Boundary terms in a cluster bound for the extended Hubbard model on the distorted diamond chain at n = 1

Spin-½ electrons move on an infinite one-dimensional lattice with sites A, B and C in each cell. Each cell's bonds, with the far end's cell offset in brackets, are of two types:
  α (strong sides): A–B, C–A(1), with t = 1, V = 1.5
  β (weak sides): A–C, B–A(1), with t = 0.8, V = 1.2
Coordination numbers are 4 for A, and 2 for B and C.

  H = Σ_bonds [−t T_ij + V q_i q_j] + Σ_sites (U/2) q_i²,

with T_ij = Σ_σ (c†_iσ c_jσ + h.c.) and q_i = n_i − 1. Here U = 1. There is n = 1 electron per site, and e is the ground-state energy per site.

Take the cluster C0 A1 B1 C1 A2 B2, with sites numbered 1 to 6 in that order. Sites are named by position, so B1 is site B of cell 1. Which equalities between the means of equivalent operators raise its lower bound on e most, starting from equal weights?

Bounds are rounded outwards (lower ones down, upper ones up). Gaps and percentages come from the printed numbers.

Averaging a ground state over the lattice's symmetries keeps its energy and gives equivalent terms equal means. The equivalent sites are B ~ C. So if a cluster operator h has the same total coefficient, for each type of term, as one cell of H, then 3e = ⟨h⟩, which is at least the lowest level λ of h over all sectors of particle number and Sᶻ. Particle–hole symmetry makes a chemical potential unnecessary. A cluster's means refer to the lowest state of h, or to a mixture if there are several. The cluster has the bonds α 12 23 45 56, β 24 35. Equal weights give
  h = −0.5(T_12 + T_23 + T_45 + T_56) − 0.8(T_24 + T_35) + 0.25(q_1² + q_2² + q_3² + q_4² + q_5² + q_6²) + 0.75(q_1 q_2 + q_2 q_3 + q_4 q_5 + q_5 q_6) + 1.2(q_2 q_4 + q_3 q_5),
and e ≥ −1.7888. The largest sector has 400 states. Some of the means that should agree are (uncertified)
  q_1² 0.916, q_3² 0.862;
  T_12 0.779, T_23 0.398;
  q_1 q_2 −0.772, q_2 q_3 −0.674.

Upper bounds come from trial states. Uncorrelated sites, filled at random so as to minimize just the on-site terms, have energy 0. A Hartree–Fock state in a quadrupled cell (local spins up to 0.19, hardly any net spin, densities that differ by up to 1.47 on equivalent sites) gives e ≤ −1.1634. Matrix-product states of bond dimension 16, 40 and 100 give e ≤ −1.1832, −1.1931 and −1.1947, the last with Sᶻ = 1/2 per cell. Large domains of trial states with densities 2/3 and 4/3 give e ≤ −1.6510. A gap is the distance from a lower bound to −1.6510, relative to the energy 1.6510 gained over the uncorrelated sites.

If operators F and G are equivalent in the lattice, a multiple of F − G may be added to h, and the best one forces ⟨F⟩ = ⟨G⟩. Below, operators are averaged over the permutations generated by (1 6)(2 5)(3 4). We write P_ij = c†_i↑ c†_i↓ c_j↓ c_j↑ + h.c. and Y_ij = Σ_σ (c†_iσ c_jσ + h.c.)(n_i,−σ − n_j,−σ)². For the five types of operator whose means disagree most, among simple ones on up to three orbitals, imposing just the most violated relation gives
  T_12 − T_23, with mean 0.381: e ≥ −1.7673;
  Y_12 − Y_23, with mean 0.372: e ≥ −1.7660;
  q_3² T_12 − q_1² T_23, with mean 0.293: e ≥ −1.7747;
  q_2 q_3 − q_1 q_2, with mean 0.098: e ≥ −1.7579;
  q_1² q_2² − q_2² q_3², with mean 0.080: e ≥ −1.7636.
Each step below makes such trials and keeps the best, reoptimizing all coefficients. An arrow is a translation, and ~ another symmetry.
step | F | G | their sites | ⟨F⟩, ⟨G⟩ before | both after | lower bound | its rise as a share of the starting gap
1 | q_2 q_3 | q_1 q_2 | A1 B1 ~ C0 A1 | −0.674, −0.772 | −0.712 | −1.7579 | 22%
2 | T_12 | T_23 | C0 A1 ~ A1 B1 | 0.754, 0.427 | 0.567 | −1.7417 | 12%
3 | q_1² T_23 | q_3² T_12 | C0 A1 B1 ~ B1 C0 A1 | 0.496, 0.490 | 0.492 | −1.7416 | 0.1%
4 | P_23 | P_12 | A1 B1 ~ C0 A1 | 0.044, 0.036 | 0.040 | −1.7416 | 0%
5 | q_2² q_3² | q_1² q_2² | A1 B1 ~ C0 A1 | 0.759, 0.756 | 0.758 | −1.7413 | 0.2%
6 | Y_12 | Y_23 | C0 A1 ~ A1 B1 | 0.506, 0.498 | 0.500 | −1.7412 | 0.1%
7 | q_1² | q_3² | C0 ~ B1 | 0.873, 0.869 | 0.870 | −1.7407 | 0.4%

Steps 3, 4, 5 and 6 bring in operators that h did not contain. Rounded to three decimals, the final certificate adds to h
  1.502(q_2 q_3 − q_1 q_2) + 0.172(T_12 − T_23) + 0.031(q_1² T_23 − q_3² T_12) + 0.097(P_23 − P_12) + 1.421(q_2² q_3² − q_1² q_2²) + 0.253(Y_12 − Y_23) + 0.706(q_1² − q_3²).
With 0, 1, 2, … electrons the lowest levels are about 6.90, 2.37, −1.32, −3.26, −5.222, −5.222, −5.205, −5.222, −5.222, −3.26, −1.32, 2.37, 6.90. The proved minimum gives e ≥ −5.2224/3 = −1.7408. A separate certificate, not shown, has less rounded coefficients, and its own minimum over all particle numbers gives −1.7407.

Optimizing the weights of H's terms imposes 3 relations and gives −1.7417. Whole families, with S_i the spin at i and X_ij = Σ_σ (c†_iσ c_jσ + h.c.)(n_i,−σ − ½), add to that:
family | more relations | lower bound | share of that gap closed
+ S_i·S_j | 1 | −1.7414 | 0.3%
+ q_i² q_j² | 1 | −1.7414 | 0.3%
+ q_k² S_i·S_j | 1 | −1.7416 | 0.1%
+ q_k² T_ij | 1 | −1.7416 | 0.1%
+ the families on up to two orbitals together | 5 | −1.7405 | 1.3%
+ the families on up to three orbitals together | 7 | −1.7404 | 1.4%
The single families' largest mismatches at the optimized weights are S_2·S_3 −0.028 against S_1·S_2 −0.030; q_2² q_3² 0.759 against q_1² q_2² 0.756; q_1² S_2·S_3 −0.025 against q_3² S_1·S_2 −0.026; q_1² T_23 0.496 against q_3² T_12 0.490.
The families P_ij, Y_ij and X_ij, with three relations in all, gain next to nothing alone and have no row. The last row took 0.2 s from a warm start, and the seven chosen relations reach 99.4% of its gain over their starting point.

The gap 0.0894 of the best bound splits among the terms of H by the difference of their uncertified means:
term | coefficient per site | mean in the bound | in the best trial state | part of the gap
q_i² on A | 1/6 | 0.834 | 0.853 | 0.003
q_i² on B and C | 1/3 | 0.870 | 0.922 | 0.017
T_ij on α bonds | −2/3 | 0.566 | 0.615 | −0.033
q_i q_j on α bonds | 1 | −0.745 | −0.818 | −0.073
T_ij on β bonds | −8/15 | 0.795 | 0.443 | 0.188
q_i q_j on β bonds | 0.8 | −0.779 | −0.795 | −0.013

Result: −1.7404 ≤ e ≤ −1.6510, a gap of 5.4%. The lower bound comes from adding the families on up to three orbitals together, by a separate certificate that is not shown. The best single-domain mean-field energy found, −1.1634, is too high by 0.4876 to 0.5770.